The first gap of the optical superlattice 4 cos 2x − 6 cos 8x + 6 cos 10x

An atom on the infinite line has H = −d²/dx² + V with V = 4 cos 2x − 6 cos 8x + 6 cos 10x, of period π, in recoil units. Bound the gap between bands 1 and 2.

Bounds are rounded outwards (lower ones down, upper ones up). Percentages, and bounds on the gap for this V, come from the printed numbers.

V is even, so by Floquet theory gap n lies between the levels aₙ and bₙ that grow out of cos nx and sin nx. Here they are a₁ and b₁, of antiperiod π. Adding the amplitudes gives V ≥ v = −16.

a₁ is the lowest level among cos x, cos 3x, cos 5x, …, where
V cos x = 2 cos x + 2 cos 3x − 3 cos 7x + 3 cos 11x
V cos 3x = 2 cos x − cos 5x + 3 cos 7x − 3 cos 11x + 3 cos 13x
V cos 5x = −cos 3x + 3 cos 5x + 2 cos 7x − 3 cos 13x + 3 cos 15x
V cos 7x = −3 cos x + 3 cos 3x + 2 cos 5x + 2 cos 9x − 3 cos 15x + 3 cos 17x
V cos 9x = 2 cos 7x + 2 cos 11x − 3 cos 17x + 3 cos 19x
Twice the mean of f(H − E)g, for f and g up to cos 9x, is the matrix

  [3 − E, 2, 0, −3, 0]
  [2, 9 − E, −1, 3, 0]
  [0, −1, 28 − E, 2, 0]
  [−3, 3, 2, 49 − E, 2]
  [0, 0, 0, 2, 81 − E]

At E = 2.09 its pivots in Gaussian elimination (exact in sign) are 0.910, 2.51, 25.5, −0.908 and 83.3. As one is negative, min–max gives a₁ < 2.09. On the omitted waves H − E ≥ q² + v − E, where q ≥ 11 is the wave number. So the Schur complement is at least the matrix minus Σ uuᵀ/(q² + v − E), with u each wave's column of couplings. For the lower bound take E = 1.93:

omitted | u | denominator
cos 11x | (3, −3, 0, 0, 2) | 121 − 16 − 1.93 = 103.07
cos 13x | (0, 3, −3, 0, 0) | 169 − 16 − 1.93 = 151.07
cos 15x | (0, 0, 3, −3, 0) | 225 − 16 − 1.93 = 207.07
cos 17x | (0, 0, 0, 3, −3) | 289 − 16 − 1.93 = 271.07
cos 19x | (0, 0, 0, 0, 3) | 361 − 16 − 1.93 = 343.07

The entries that change are
(1, 1): 1.07 − 9/103.07 ≈ 0.98268
(1, 2): 2 + 9/103.07 ≈ 2.08732
(1, 5): 0 − 6/103.07 ≈ −0.05821
(2, 2): 7.07 − 9/103.07 − 9/151.07 ≈ 6.92311
(2, 3): −1 + 9/151.07 ≈ −0.94042
(2, 5): 0 + 6/103.07 ≈ 0.05821
(3, 3): 26.07 − 9/151.07 − 9/207.07 ≈ 25.96696
(3, 4): 2 + 9/207.07 ≈ 2.04346
(4, 4): 47.07 − 9/207.07 − 9/271.07 ≈ 46.99333
(4, 5): 2 + 9/271.07 ≈ 2.03320
(5, 5): 79.07 − 4/103.07 − 9/271.07 − 9/343.07 ≈ 78.97176

The pivots become 0.983, 2.49, 25.6, 1.33 and 78.0. As none is negative, a₁ ≥ 1.93.

b₁ is the lowest level among sin x, sin 3x, sin 5x, …, where
V sin x = −2 sin x + 2 sin 3x + 3 sin 7x − 6 sin 9x + 3 sin 11x
V sin 3x = 2 sin x + 5 sin 5x − 3 sin 7x − 3 sin 11x + 3 sin 13x
V sin 5x = 5 sin 3x − 3 sin 5x + 2 sin 7x − 3 sin 13x + 3 sin 15x
V sin 7x = 3 sin x − 3 sin 3x + 2 sin 5x + 2 sin 9x − 3 sin 15x + 3 sin 17x
V sin 9x = −6 sin x + 2 sin 7x + 2 sin 11x − 3 sin 17x + 3 sin 19x
Up to sin 9x the matrix is

  [−1 − E, 2, 0, 3, −6]
  [2, 9 − E, 5, −3, 0]
  [0, 5, 22 − E, 2, 0]
  [3, −3, 2, 49 − E, 2]
  [−6, 0, 0, 2, 81 − E]

At E = −2.12 its pivots are 1.12, 7.55, 20.8, 31.1 and −0.618. As one is negative, b₁ < −2.12. For the lower bound take E = −2.26:

omitted | u | denominator
sin 11x | (3, −3, 0, 0, 2) | 121 − 16 + 2.26 = 107.26
sin 13x | (0, 3, −3, 0, 0) | 169 − 16 + 2.26 = 155.26
sin 15x | (0, 0, 3, −3, 0) | 225 − 16 + 2.26 = 211.26
sin 17x | (0, 0, 0, 3, −3) | 289 − 16 + 2.26 = 275.26
sin 19x | (0, 0, 0, 0, 3) | 361 − 16 + 2.26 = 347.26

The entries that change are
(1, 1): 1.26 − 9/107.26 ≈ 1.176092
(1, 2): 2 + 9/107.26 ≈ 2.083908
(1, 5): −6 − 6/107.26 ≈ −6.055939
(2, 2): 11.26 − 9/107.26 − 9/155.26 ≈ 11.118124
(2, 3): 5 + 9/155.26 ≈ 5.057967
(2, 5): 0 + 6/107.26 ≈ 0.055939
(3, 3): 24.26 − 9/155.26 − 9/211.26 ≈ 24.159431
(3, 4): 2 + 9/211.26 ≈ 2.042602
(4, 4): 51.26 − 9/211.26 − 9/275.26 ≈ 51.184702
(4, 5): 2 + 9/275.26 ≈ 2.032696
(5, 5): 83.26 − 4/107.26 − 9/275.26 − 9/347.26 ≈ 83.164094

The pivots become 1.18, 7.43, 20.7, 31.4 and 0.445. As none is negative, b₁ ≥ −2.26.

So 4.05 ≤ a₁ − b₁ ≤ 4.35. With other numbers of waves in each sector:

waves | b₁ | a₁ | uncertainty/gap | time
1 | [−7.7, −0.9] | [−8, 4] | 448% | 2 ms
2 | [−2.5, −1.3] | [1.77, 2.40] | 44% | 2 ms
3 | [−2.5, −1.4] | [1.77, 2.40] | 41% | 2 ms
4 | [−2.35, −1.69] | [1.93, 2.09] | 20% | 2 ms
5 | [−2.26, −2.12] | [1.93, 2.09] | 7.1% | 2 ms
6 | [−2.2418, −2.2349] | [1.9568, 1.9639] | 0.33% | 2 ms
7 | [−2.2413, −2.2395] | [1.95752, 1.95821] | 0.059% | 3 ms
8 | [−2.2413, −2.2402] | [1.95754, 1.95784] | 0.033% | 3 ms
9 | [−2.24122, −2.24090] | [1.957558, 1.957613] | 0.0089% | 2 ms
10 | [−2.241203, −2.241174] | [1.957558, 1.957590] | 0.0015% | 2 ms
11 | [−2.2412018, −2.2412006] | [1.95755999, 1.95756047] | 4.0×10⁻⁵% | 2 ms

The gap therefore lies in [4.19876059, 4.19876227]. Against a₁ ≈ 1.9576, the upper bound from five waves, 2.0838, is 0.1262 too high and the lower one, 1.9390, is 0.0186 too low. Using the smallest denominator throughout would leave it 0.0220 too low. Aronszajn's projection of V − v on the same waves leaves it 0.0163 too low.

A band's Wannier function is centred on x = 0 if its two edges have the same parity, and on π/2 otherwise (Kohn, Zak). Certified with up to 24 waves, and rounded outwards:

band | bottom | top | centre
1 | a₀ ≥ −2.331 | b₁ ≤ −2.241 | π/2
2 | a₁ ≥ 1.957 | b₂ ≤ 3.111 | π/2
3 | a₂ ≥ 4.540 | b₃ ≤ 7.379 | π/2

Changing one amplitude:

amplitude of cos 10x | a₁ − b₁
−6 | [3.43, 3.44]
0 | [3.82, 3.83]
3 | [4.01, 4.02]
6 | [4.19, 4.20]
12 | [4.53, 4.54]
18 | [4.83, 4.84]